Local energies of the pair of XX chains with Ising rungs

Each cell n ∈ ℤ has two spins ½, with Pauli matrices (Xₙ, Yₙ, Zₙ) and (X′ₙ, Y′ₙ, Z′ₙ), and

H = Σₙ [XₙXₙ₊₁ + YₙYₙ₊₁ + X′ₙX′ₙ₊₁ + Y′ₙY′ₙ₊₁ − ZₙZ′ₙ].

Bound the ground-state energy per cell, e, by Barta's inequality with Jastrow functions.

Bounds are rounded outwards (lower ones down, upper ones and ⟨H⟩ up). Gaps come from the printed bounds.

Turning sites 1, 1′, 3, 3′, … by π about z leaves no positive off-diagonal element. The ground state is then nonnegative, so for any ψ > 0, e is an average of the local energy Hψ/ψ per cell over configurations, and at least its minimum. A pattern lists the sites in the order 1, 1′, 2, … and repeats.

For ψ = 1 the local energy is −1 on ↑↑, 1 on ↑↓, −2 on ↑↑↑↓, −5 on ↑↑↓↓, −3 on ↑↓↓↑ and −11/3 on ↑↑↑↑↓↓, and a search of all patterns finds nothing lower than −5.

For ψ = Πₙ u^((1/2) ZₙZ′ₙ) v^((1/2) Z′ₙZₙ₊₁), lowering Zₙ and raising Zₙ₊₁ multiplies ψ by u^(−Z′ₙ + Z′ₙ₊₁) v^(−Z′ₙ₋₁ + Z′ₙ); lowering Z′ₙ and raising Z′ₙ₊₁, by u^(−Zₙ + Zₙ₊₁) v^(−Zₙ₊₁ + Zₙ₊₂) (with the values before the move).

pattern | local energy | at u = 16/15, v = 15/16
↑↑ | −1 | −1.0000
↑↓ | 1 | 1.0000
↑↑↑↓ | −2 | −2.0000
↑↑↓↓ | −1 − 4u⁻²v² | −4.0899
↑↓↓↑ | 1 − 4u²v⁻² | −4.1782
↑↑↑↑↓↓ | −1 − (4/3)(u⁻² + u⁻²v²) | −3.2018

Each piece of the local energy depends on at most five consecutive spins, so a configuration is a path through overlapping words, and the lowest is a cycle. The table shows a few, including the lowest from a search of them all, the pattern ↑↓↓↑, so e ≥ −4.1782.

For ψ = Πₙ u^((1/2) ZₙZ′ₙ) v^((1/2) (ZₙZₙ₊₁ + Z′ₙZ′ₙ₊₁)), lowering Zₙ and raising Zₙ₊₁ multiplies ψ by u^(−Z′ₙ + Z′ₙ₊₁) v^(−Zₙ₋₁ + Zₙ₊₂); lowering Z′ₙ and raising Z′ₙ₊₁, by u^(−Zₙ + Zₙ₊₁) v^(−Z′ₙ₋₁ + Z′ₙ₊₂).

pattern | local energy | at u = 13/11, v = 11/13
↑↑ | −1 | −1.0000
↑↓ | 1 | 1.0000
↑↑↑↓ | −2v² | −1.4320
↑↑↓↓ | −1 − 4u⁻²v² | −3.0505
↑↓↓↑ | 1 − 4u²v² | −3.0000
↑↑↑↑↓↓↓↓ | −1 − 2u⁻²v⁻² | −3.0000
↑↓↑↓↓↑↓↑ | 1 − 2u²v⁻² | −2.9015

With words of seven spins, the search finds no cycle below the pattern ↑↑↓↓, so e ≥ −3.0505.

A matrix-product state of bond dimension 32 gives e ≤ −2.686. Each row below optimizes one factor for every product of z components of its type and of even degree. Distances count places in the order above. The factors printed above were simplified, so a row of the same type can do better. A gap is the distance to −2.686 as a fraction of |e| ≈ 2.686.

products | factors | e ≥ | gap | some lowest patterns | ⟨H⟩ in ψ | time
pairs, distance ≤ 1 | 2 | −4.124 | 54% | ↑↑↓↓, ↑↓↓↑ | −2.046 | 0.01 s
pairs, distance ≤ 2 | 4 | −3.00001 | 12% | ↑↑↓↓, ↑↓↓↑, ↑↑↑↑↓↓↓↓ | −2.382 | 0.01 s
pairs, distance ≤ 3 | 6 | −3.00001 | 12% | ↑↑↓↓, ↑↓↓↑, ↑↑↑↑↓↓↓↓ | −2.382 | 0.01 s
pairs, distance ≤ 4 | 8 | −3.00001 | 12% | ↑↑↓↓, ↑↓↓↑, ↑↑↑↑↓↓↓↓ | −2.333 | 0.03 s
pairs, distance ≤ 5 | 10 | −3.00001 | 12% | ↑↑↓↓, ↑↓↓↑, ↑↑↑↑↓↓↓↓ | −2.333 | 0.09 s
pairs, distance ≤ 6 | 12 | −2.887 | 7.5% | ↑↑↓↓, ↑↓↓↑, ↑↓↑↓↓↑↓↑ | not computed | 0.4 s
degree ≤ 4, distance ≤ 3 | 8 | −2.967 | 10% | ↑↑↓↓, ↑↓↓↑, ↑↓↓↓↓↑ | −2.391 | 0.04 s
degree ≤ 4, distance ≤ 4 | 16 | −2.962 | 10% | ↑↑↓↓, ↑↓↓↑, ↑↑↑↑↓↓↓↓ | −2.339 | 0.09 s

So local energies and that state give −2.887 ≤ e ≤ −2.686. The lower bound comes from the optimized factors of the row “pairs, distance ≤ 6”, by a separate certificate that is not printed. For comparison, locally translation-invariant density matrices on eight spins give e ≥ −2.962 (0.8 s), a gap of 0.276, which is 1.4 times wider than the 0.201 of local energies.